A lower bound worked in full for SeCl₂, (4e, 4o)

The model geometry is C2v, with these bond lengths in Å: each Se–Cl 2.17. Angle: Cl1–Se–Cl2 102°. H is the Coulomb Hamiltonian of 4 electrons in the 4 natural orbitals of a ¹A₁ CASSCF/cc-pVDZ solution, with 32 inner orbitals (14 a₁, 3 a₂, 6 b₁, 9 b₂) kept full.

Orbitals (C2v labels; main atomic weights):
1 (b₂): σ(Se–Cl); Cl 3p 67%, Se 4p 31%
2 (a₁): σ(Se–Cl); Cl 3p 55%, Se 4p 43%
3 (a₁): σ*(Se–Cl); Se 4p 47%, Cl 3p 39%
4 (b₂): σ*(Se–Cl); Se 4p 57%, Cl 3p 33%

With E_pq = Σ_σ a†_pσ a_qσ, and leaving out the constant energy of the nuclei and inner orbitals, H = Σ h_pq E_pq + ½ Σ (pq|rs)(E_pq E_rs − δ_qr E_ps). The integrals below, rounded to whole millihartrees (mEh), define this finite model, whose lower bounds say nothing about the continuum. Those not related to them by permutation symmetry are zero.
h₁₁ = −1494, h₂₂ = −1432, h₃₃ = −1133, h₄₄ = −1079, h₁₄ = 66, h₂₃ = −57
(11|11) = 349, (22|22) = 332, (33|33) = 377, (44|44) = 374, (11|22) = 328, (11|33) = 341, (11|44) = 345, (22|33) = 345, (22|44) = 330, (33|44) = 350
(12|12) = 95, (13|13) = 52, (14|14) = 75, (23|23) = 78, (24|24) = 43, (34|34) = 67
(11|14) = −7, (11|23) = −5, (12|13) = −53, (12|24) = 47, (12|34) = −76, (13|24) = −45, (13|34) = 42, (14|22) = −9, (14|23) = −64, (14|33) = −17, (14|44) = −40, (22|23) = 18, (23|33) = 31, (23|44) = 22, (24|34) = −38

Enclose its lowest singlet energy E by a trial state and a certificate short enough to check.

Energy bounds are rounded outwards (lower ones down, upper ones up), and floors on eigenvalues and the certificate's constant are rounded down. Gaps come from the printed energies.

The determinant Φ with occupations |2200⟩ has E₀ = 2h₁₁ + 2h₂₂ + (11|11) + (22|22) + 4(11|22) − 2(12|12) = −4049. These orthogonal functions have its spin:
E₃₂²Φ/2, with coupling to Φ (23|23) = 78, lies −2h₂₂ + 2h₃₃ − (22|22) + (33|33) − 4(11|22) + 4(11|33) + 2(12|12) − 2(13|13) = 781 above it
E₃₂E₄₁Φ, with squared norm 4 and coupling to Φ −2(13|24) + 4(14|23) = −166
E₄₁²Φ/2, with coupling to Φ (14|14) = 75
E₃₁²Φ/2, with coupling to Φ (13|13) = 52
E₄₂²Φ/2, with coupling to Φ (24|24) = 43
On Φ and these, H − E₀ has the lower triangle [0; 78, 781; −166, −104, 3898; 75, 0, −104, 967; 52, 95, 242, 67, 852; 43, 67, 242, 95, 0, 856]. The coefficients 1, −0.08, 0.04, −0.06, −0.06, −0.05 give E ≤ −4049 − 23.8408/1.0225 ≤ −4072.31. Full CI, which is numerically exact, gives E ≤ −4083.180, so the correlation energy E₀ − E is 34.180 mEh.

On 4 electrons, H is a sum over pairs of K = (h + h′)/3 + v, where h and h′ act on the pair's two electrons and v is their repulsion. A singlet has on average 3 singlet and 3 triplet pairs. Each costs at least K's lowest eigenvalue for its spin (the D condition). The normalized pair 11 has 2×(−1494)/3 + 349 = −647.0, and 12 has (−1494 − 1432)/3 + 328 ± 95. Here are K's blocks, as rounded lower triangles, each with a floor on its eigenvalues that was proved by exact elimination.
Singlet 11, 14, 22, 23, 33, 44: [−647.0; 21.2, −437.7; 95.0, 66.5, −622.7; −75.0, −121.0, −1.4, −432.0; 52.0, 59.4, 78.0, 17.0, −378.3; 75.0, −25.5, 43.0, −53.7, 67.0, −345.3] ≥ −749.7
Singlet 12, 13, 24, 34: [−552.3; −77.0, −482.7; 60.0, −140.0, −464.0; −109.0, 47.0, −35.0, −320.3] ≥ −625.0
Triplet 12, 13, 24, 34: [−742.3; 29.0, −586.7; 34.0, −12.0, −550.0; 19.0, 37.0, 41.0, −454.3] ≥ −753.9
Triplet 14, 23: [−587.7; −31.0, −588.0] ≥ −618.9
So E ≥ −3×749.7 − 3×753.9 = −4510.8, a gap of 1251% of the correlation energy.

Holes give the Q condition. The full shell has the Fock elements F₁₁ = −1494 + 349 + 2×328 − 95 + 2×341 − 52 + 2×345 − 75 = 661, F₂₂ = −1432 + 332 + 2×328 − 95 + 2×345 − 78 + 2×330 − 43 = 690, F₃₃ = −1133 + 377 + 2×341 − 52 + 2×345 − 78 + 2×350 − 67 = 1119, F₄₄ = −1079 + 374 + 2×345 − 75 + 2×330 − 43 + 2×350 − 67 = 1160, F₁₄ = −122 and F₂₃ = 117, and the energy tr(h + F) = −1508. Its 4 holes have −F for h and the same repulsion, and form 3 singlet and 3 triplet pairs.
Singlet 11, 14, 22, 23, 33, 44: [−91.7; 47.6, −187.0; 95.0, 66.5, −128.0; −75.0, −121.0, −29.7, −180.0; 52.0, 59.4, 78.0, −11.3, −369.0; 75.0, 0.9, 43.0, −53.7, 67.0, −399.3] ≥ −469.9
Singlet 12, 13, 24, 34: [−27.3; −97.0, −200.3; 78.7, −140.0, −243.7; −109.0, 65.7, −55.0, −342.7] ≥ −384.7
Triplet 12, 13, 24, 34: [−217.3; 9.0, −304.3; 15.3, −12.0, −329.7; 19.0, 18.3, 21.0, −476.7] ≥ −482.8
Triplet 14, 23: [−337.0; −31.0, −336.0] ≥ −367.6
So E ≥ −1508 − 3×469.9 − 3×482.8 = −4366.1, a gap of 828%.

Subtracting squares first does better. Let γ_pq = ⟨E_pq⟩ and Γ_pq,rs = Σ_στ ⟨a†_pσ a†_qτ a_sτ a_rσ⟩ = Γ_qp,sr = Γ_rs,pq in a real state, so that ⟨H⟩ = Σ h_pq γ_pq + ½ Σ (pr|qs) Γ_pq,rs. ‖B‖² is ⟨B†B⟩ summed over any spin components, P†_pq = a†_p↑a†_q↓ + a†_q↑a†_p↓ (one term if p = q), and σ_pq = a†_p σ a_q with Pauli's matrices.
s₁ = ‖P†₁₂ − 0.58P†₁₃ + 0.36P†₂₄ − 0.14P†₃₄‖² = 2.9712 − 1.3364γ₁₁ − 1.1296γ₂₂ − 0.356γ₃₃ − 0.1492γ₄₄ − 0.8824γ₁₄ + 1.2608γ₂₃ + Γ₁₂,₁₂ + Γ₁₂,₂₁ + 0.3364Γ₁₃,₁₃ + 0.3364Γ₁₃,₃₁ + 0.1296Γ₂₄,₂₄ + 0.1296Γ₂₄,₄₂ + 0.0196Γ₃₄,₃₄ + 0.0196Γ₃₄,₄₃ − 1.16Γ₁₂,₁₃ + 0.72Γ₁₂,₂₄ − 1.16Γ₁₂,₃₁ − 0.28Γ₁₂,₃₄ + 0.72Γ₁₂,₄₂ − 0.28Γ₁₂,₄₃ − 0.4176Γ₁₃,₂₄ + 0.1624Γ₁₃,₃₄ − 0.4176Γ₁₃,₄₂ + 0.1624Γ₁₃,₄₃ − 0.1008Γ₂₄,₃₄ − 0.1008Γ₂₄,₄₃
s₂ = ‖P†₁₁ + 0.92P†₂₂ + 0.16P†₃₃ + 0.14P†₄₄‖² = 1.8916 − γ₁₁ − 0.8464γ₂₂ − 0.0256γ₃₃ − 0.0196γ₄₄ + 0.5Γ₁₁,₁₁ + 0.4232Γ₂₂,₂₂ + 0.0128Γ₃₃,₃₃ + 0.0098Γ₄₄,₄₄ + 0.92Γ₁₁,₂₂ + 0.16Γ₁₁,₃₃ + 0.14Γ₁₁,₄₄ + 0.1472Γ₂₂,₃₃ + 0.1288Γ₂₂,₄₄ + 0.0224Γ₃₃,₄₄
s₃ = ‖P†₁₁ − 0.75P†₂₃ + 0.72P†₁₄ + 0.12P†₄₄‖² = 3.1762 − 1.5184γ₁₁ − 0.5625γ₂₂ − 0.5625γ₃₃ − 0.5328γ₄₄ − 1.6128γ₁₄ + 0.5Γ₁₁,₁₁ + 0.5184Γ₁₄,₁₄ + 0.5184Γ₁₄,₄₁ + 0.5625Γ₂₃,₂₃ + 0.5625Γ₂₃,₃₂ + 0.0072Γ₄₄,₄₄ + 1.44Γ₁₁,₁₄ − 1.5Γ₁₁,₂₃ + 0.12Γ₁₁,₄₄ − 1.08Γ₁₄,₂₃ − 1.08Γ₁₄,₃₂ + 0.1728Γ₁₄,₄₄ − 0.18Γ₂₃,₄₄
s₄ = ‖P†₂₂ + 0.74P†₁₄ − 0.72P†₂₃ + 0.14P†₃₃‖² = 3.1516 − 0.5476γ₁₁ − 1.5184γ₂₂ − 0.538γ₃₃ − 0.5476γ₄₄ + 1.6416γ₂₃ + 0.5476Γ₁₄,₁₄ + 0.5476Γ₁₄,₄₁ + 0.5Γ₂₂,₂₂ + 0.5184Γ₂₃,₂₃ + 0.5184Γ₂₃,₃₂ + 0.0098Γ₃₃,₃₃ + 1.48Γ₁₄,₂₂ − 1.0656Γ₁₄,₂₃ − 1.0656Γ₁₄,₃₂ + 0.2072Γ₁₄,₃₃ − 1.44Γ₂₂,₂₃ + 0.14Γ₂₂,₃₃ − 0.2016Γ₂₃,₃₃
s₅ = ‖P†₁₃ + 0.71P†₁₂ − 0.39P†₂₄ − 0.1P†₃₄‖² = 3.3324 − 1.5041γ₁₁ − 0.6562γ₂₂ − 1.01γ₃₃ − 0.1621γ₄₄ + 0.7538γ₁₄ − 1.498γ₂₃ + 0.5041Γ₁₂,₁₂ + 0.5041Γ₁₂,₂₁ + Γ₁₃,₁₃ + Γ₁₃,₃₁ + 0.1521Γ₂₄,₂₄ + 0.1521Γ₂₄,₄₂ + 0.01Γ₃₄,₃₄ + 0.01Γ₃₄,₄₃ + 1.42Γ₁₂,₁₃ − 0.5538Γ₁₂,₂₄ + 1.42Γ₁₂,₃₁ − 0.142Γ₁₂,₃₄ − 0.5538Γ₁₂,₄₂ − 0.142Γ₁₂,₄₃ − 0.78Γ₁₃,₂₄ − 0.2Γ₁₃,₃₄ − 0.78Γ₁₃,₄₂ − 0.2Γ₁₃,₄₃ + 0.078Γ₂₄,₃₄ + 0.078Γ₂₄,₄₃
s₆ = ‖E₂₃ − 0.87E₁₄ + 0.2E₃₂ − 0.19E₄₁‖² = 0.0361γ₁₁ + 0.04γ₂₂ + γ₃₃ + 0.7569γ₄₄ + 0.793Γ₁₄,₄₁ + 1.04Γ₂₃,₃₂ + 0.3306Γ₁₁,₄₄ − 0.728Γ₁₂,₄₃ − 1.816Γ₁₃,₄₂ + 0.4Γ₂₂,₃₃
s₇ = ‖σ₃₄ + 0.86σ₄₃ − 0.58σ₁₂ − 0.5σ₂₁‖² = 0.75γ₁₁ + 1.0092γ₂₂ + 2.2188γ₃₃ + 3γ₄₄ − 1.1728Γ₁₂,₁₂ − 0.5864Γ₁₂,₂₁ − 3.4792Γ₃₄,₃₄ − 1.7396Γ₃₄,₄₃ − 1.74Γ₁₁,₂₂ + 1.9976Γ₁₃,₂₄ + 3.9952Γ₁₃,₄₂ + 2.02Γ₁₄,₂₃ + 4.04Γ₁₄,₃₂ − 5.16Γ₃₃,₄₄
s₈ = ‖E₁₃ + 0.59E₁₂‖² = 0.3481γ₂₂ + γ₃₃ + 1.18γ₂₃ + 0.3481Γ₁₂,₂₁ + Γ₁₃,₃₁ + 1.18Γ₁₂,₃₁
s₉ = ‖E₂₄ − 0.71E₁₃ − 0.09E₃₁ + 0.06E₄₂‖² = 0.0081γ₁₁ + 0.0036γ₂₂ + 0.5041γ₃₃ + γ₄₄ + 0.5122Γ₁₃,₃₁ + 1.0036Γ₂₄,₄₂ + 0.1278Γ₁₁,₃₃ − 0.2652Γ₁₂,₃₄ − 1.4308Γ₁₄,₃₂ + 0.12Γ₂₂,₄₄

In ⟨H⟩ − 128.9s₁ − 125.7s₂ − 63s₃ − 57s₄ − 14.9s₅ − 72s₆ − 14s₇ − 25.5s₈ − 53s₉, these coefficients change:
constant: −2.9712×128.9 − 1.8916×125.7 − 3.1762×63 − 3.1516×57 − 3.3324×14.9 ≥ −1050.16
γ₁₁: −1494 + 1.3364×128.9 + 125.7 + 1.5184×63 + 0.5476×57 + 1.5041×14.9 − 0.0361×72 − 0.75×14 − 0.0081×53 ≈ −1060.28
γ₂₂: −1432 + 1.1296×128.9 + 0.8464×125.7 + 0.5625×63 + 1.5184×57 + 0.6562×14.9 − 0.04×72 − 1.0092×14 − 0.3481×25.5 − 0.0036×53 ≈ −1074.31
γ₃₃: −1133 + 0.356×128.9 + 0.0256×125.7 + 0.5625×63 + 0.538×57 + 1.01×14.9 − 72 − 2.2188×14 − 25.5 − 0.5041×53 ≈ −1158.02
γ₄₄: −1079 + 0.1492×128.9 + 0.0196×125.7 + 0.5328×63 + 0.5476×57 + 0.1621×14.9 − 0.7569×72 − 3×14 − 53 ≈ −1139.61
γ₁₄: 132 + 0.8824×128.9 + 1.6128×63 − 0.7538×14.9 ≈ 336.12
γ₂₃: −114 − 1.2608×128.9 − 1.6416×57 + 1.498×14.9 − 1.18×25.5 ≈ −377.86
Γ₁₁,₁₁: 174.5 − 0.5×125.7 − 0.5×63 = 80.15
Γ₁₂,₁₂: 328 − 128.9 − 0.5041×14.9 + 1.1728×14 ≈ 208.01
Γ₁₂,₂₁: 95 − 128.9 − 0.5041×14.9 + 0.5864×14 − 0.3481×25.5 ≈ −42.08
Γ₁₃,₁₃: 341 − 0.3364×128.9 − 14.9 ≈ 282.74
Γ₁₃,₃₁: 52 − 0.3364×128.9 − 14.9 − 25.5 − 0.5122×53 ≈ −58.91
Γ₁₄,₁₄: 345 − 0.5184×63 − 0.5476×57 ≈ 281.13
Γ₁₄,₄₁: 75 − 0.5184×63 − 0.5476×57 − 0.793×72 ≈ −45.97
Γ₂₂,₂₂: 166 − 0.4232×125.7 − 0.5×57 ≈ 84.3
Γ₂₃,₂₃: 345 − 0.5625×63 − 0.5184×57 ≈ 280.01
Γ₂₃,₃₂: 78 − 0.5625×63 − 0.5184×57 − 1.04×72 ≈ −61.87
Γ₂₄,₂₄: 330 − 0.1296×128.9 − 0.1521×14.9 ≈ 311.03
Γ₂₄,₄₂: 43 − 0.1296×128.9 − 0.1521×14.9 − 1.0036×53 ≈ −29.16
Γ₃₃,₃₃: 188.5 − 0.0128×125.7 − 0.0098×57 ≈ 186.33
Γ₃₄,₃₄: 350 − 0.0196×128.9 − 0.01×14.9 + 3.4792×14 ≈ 396.03
Γ₃₄,₄₃: 67 − 0.0196×128.9 − 0.01×14.9 + 1.7396×14 ≈ 88.68
Γ₄₄,₄₄: 187 − 0.0098×125.7 − 0.0072×63 ≈ 185.31
Γ₁₁,₁₄: −14 − 1.44×63 = −104.72
Γ₁₁,₂₂: 95 − 0.92×125.7 + 1.74×14 ≈ 3.72
Γ₁₁,₂₃: −106 + 1.5×63 = −11.5
Γ₁₁,₃₃: 52 − 0.16×125.7 − 0.1278×53 ≈ 25.11
Γ₁₁,₄₄: 75 − 0.14×125.7 − 0.12×63 − 0.3306×72 ≈ 26.04
Γ₁₂,₁₃: −10 + 1.16×128.9 − 1.42×14.9 ≈ 118.37
Γ₁₂,₂₄: 94 − 0.72×128.9 + 0.5538×14.9 ≈ 9.44
Γ₁₂,₃₁: −106 + 1.16×128.9 − 1.42×14.9 − 1.18×25.5 ≈ −7.72
Γ₁₂,₃₄: −90 + 0.28×128.9 + 0.142×14.9 + 0.2652×53 ≈ −37.74
Γ₁₂,₄₂: −18 − 0.72×128.9 + 0.5538×14.9 ≈ −102.56
Γ₁₂,₄₃: −128 + 0.28×128.9 + 0.142×14.9 + 0.728×72 ≈ −37.38
Γ₁₃,₂₄: −152 + 0.4176×128.9 + 0.78×14.9 − 1.9976×14 ≈ −114.52
Γ₁₃,₃₄: 84 − 0.1624×128.9 + 0.2×14.9 ≈ 66.05
Γ₁₃,₄₂: −128 + 0.4176×128.9 + 0.78×14.9 + 1.816×72 − 3.9952×14 ≈ 12.27
Γ₁₃,₄₃: −34 − 0.1624×128.9 + 0.2×14.9 ≈ −51.95
Γ₁₄,₂₂: 94 − 1.48×57 = 9.64
Γ₁₄,₂₃: −152 + 1.08×63 + 1.0656×57 − 2.02×14 ≈ −51.5
Γ₁₄,₃₂: −90 + 1.08×63 + 1.0656×57 − 4.04×14 + 1.4308×53 ≈ 58.05
Γ₁₄,₃₃: 84 − 0.2072×57 ≈ 72.19
Γ₁₄,₄₄: −80 − 0.1728×63 ≈ −90.89
Γ₂₂,₂₃: 36 + 1.44×57 = 118.08
Γ₂₂,₃₃: 78 − 0.1472×125.7 − 0.14×57 − 0.4×72 ≈ 22.72
Γ₂₂,₄₄: 43 − 0.1288×125.7 − 0.12×53 ≈ 20.45
Γ₂₃,₃₃: 62 + 0.2016×57 ≈ 73.49
Γ₂₃,₄₄: −76 + 0.18×63 = −64.66
Γ₂₄,₃₄: 44 + 0.1008×128.9 − 0.078×14.9 ≈ 55.83
Γ₂₄,₄₃: −76 + 0.1008×128.9 − 0.078×14.9 ≈ −64.17
Γ₃₃,₄₄: 67 − 0.0224×125.7 + 5.16×14 ≈ 136.42
Sharing each, unrounded, among its equal moments gives new integrals, and a new K.
Singlet 11, 14, 22, 23, 33, 44: [−546.56; 5.18, −498.14; 3.72, 6.82, −547.60; −8.13, 3.28, −5.57, −525.96; 25.11, 51.05, 22.72, −37.10, −399.35; 26.04, 14.96, 20.45, −45.72, 136.42, −389.11] ≥ −551.14
Singlet 12, 13, 24, 34: [−545.60; −7.66, −515.61; 9.46, −51.12, −456.11; −37.56, 63.07, −67.15, −281.16] ≥ −551.12
Triplet 12, 13, 24, 34: [−461.45; 0.07, −397.79; −0.02, −63.39, −397.78; −0.18, 2.98, −2.98, −458.52] ≥ −461.47
Triplet 14, 23: [−406.20; −54.78, −402.23] ≥ −459.04
So E ≥ −1050.16 − 3×551.14 − 3×461.47 = −4087.99, a gap of 14%, and with the short trial state −4087.99 ≤ E ≤ −4072.31.

What each square buys, with the weights optimized afresh each time:
square | E ≥ with those up to it | E ≥ with all but it
s₁ | −4301 | −4315
s₂ | −4178.6 | −4264.7
s₃ | −4159.3 | −4139.4
s₄ | −4136.8 | −4130.7
s₅ | −4121.5 | −4092.3
s₆ | −4105.6 | −4112.7
s₇ | −4096.6 | −4103.6
s₈ | −4090.8 | −4095.2
s₉ | −4087.8 | −4090.8

A semidefinite program over all squares of aa, a†a† and a†a (DQG) certifies −4083.941 (a gap of 2.2%, in 0.04 s). Adding T1 and T2′, the sums of two squares of cubic operators whose three-electron terms cancel, gives −4083.185 (a gap of 0.015%, in 0.1 s).